A one-dimensional cluster A₂B with contact forces

The real line holds two bosons A of mass 1 and one particle B of mass 2. H = Σpᵢ²/2mᵢ + Σgᵢⱼδ(xᵢ − xⱼ) over three pairs (ħ = 1), where g(AA) = 2 and g(AB) = −3. Is A₂B stable, and where is the bottom E of its spectrum?

Decimal bounds, including those on the margin of stability, are rounded outwards (lower ones down, upper ones up). Percentages come from the printed bounds.

A pair of reduced mass μ has the cusp exp(−κ|x|), with κ = −μg: κ(AA) = −2 × 1/2 = −1 and κ(AB) = 3 × 2/3 = 2. So AB is bound at −½ × 2 × 3 = −3.

Hall–Post: the internal kinetic energy is the sum of the pairs' relative ones with weights (mᵢ + mⱼ)/4, and each weight divides that pair's energy. Dropping the AA repulsion leaves E ≥ −2 × 3/(3/4) = −8.

Barta: E is at least the least Hψ/ψ of any positive ψ. The product ψ of the three cusps cancels every δ, and decays in each gap at the rate a = Σκ of the pairs spanning it. With vᵢ = −∂ᵢ ln ψ/mᵢ, the two orderings up to reflection have
ordering | a | v | Hψ/ψ = −Σ½mv² | probability
AAB | 1, 4 | −1, −3, 2 | −1/2 − 9/2 − 4 = −9 | 1/3
ABA | 1, 1 | −1, 0, 1 | −1/2 − 1/2 = −1 | 2/3
The least value, in AAB, proves E ≥ −9. The probabilities go as 1/Πa, halved for ABA with no separate mirror image, and averaging gives E ≤ −11/3 ≤ −3.6666.

The v need not be a gradient. Squaring ∂ᵢ + mᵢvᵢ proves E ≥ −max Σ½mv² whenever the separation speeds of two neighbours, before and after their exchange, add up to at least −2g: −4 for AA and 6 for AB. The optimum rounds to this, with v reversed and negated in mirror images.
ordering | v | Σ½mv²
AAB | −0.4, −2.4, 1.39 | 4.8921
ABA | −2.21, 0, 2.21 | 4.8841
In AAB, for instance, AA has 2 × (−2) = −4 and AB has 3.79 + 2.21 = 6 with ABA. Hence E ≥ −4.8921.

For an upper bound, let the rate in a gap depend freely on the two groups that it separates: a = 1.5 for A–AB and 3.6 for B–A₂.
ordering | probability | v | Σ½mv² | contacts Σga
AAB | 0.4545 | −1.5, −2.1, 1.8 | 6.570 | 3 − 10.8 = −7.8
ABA | 0.5455 | −1.5, 0, 1.5 | 2.250 | −4.5 − 4.5 = −9
The unrounded entries give E ≤ −4.2409, and sums of 3, 8 and 24 such functions, with identical particles told apart and then symmetrized, give −4.3878, −4.4213 and −4.4266 (0.84 s).

Against E ≤ −4.4266, relative gaps are 81% for Hall–Post, 103% for Barta and 10% for the unrounded v, whose bound is −4.8890 (7 ms). Dropping the AA repulsion lowers that to −6.177. Uncertified, the optimum's multipliers (and the trial state) give probability 0.613 (0.507) to AAB and 0.387 (0.493) to ABA, while ⟨δ⟩ is 0.24 (0.60) for AA and 1.71 (1.68) for AB.

Thresholds are −3 for A + AB and 0 for B + A₂. So A₂B is stable, by at least 1.4266 and at most 1.8890, against A + AB.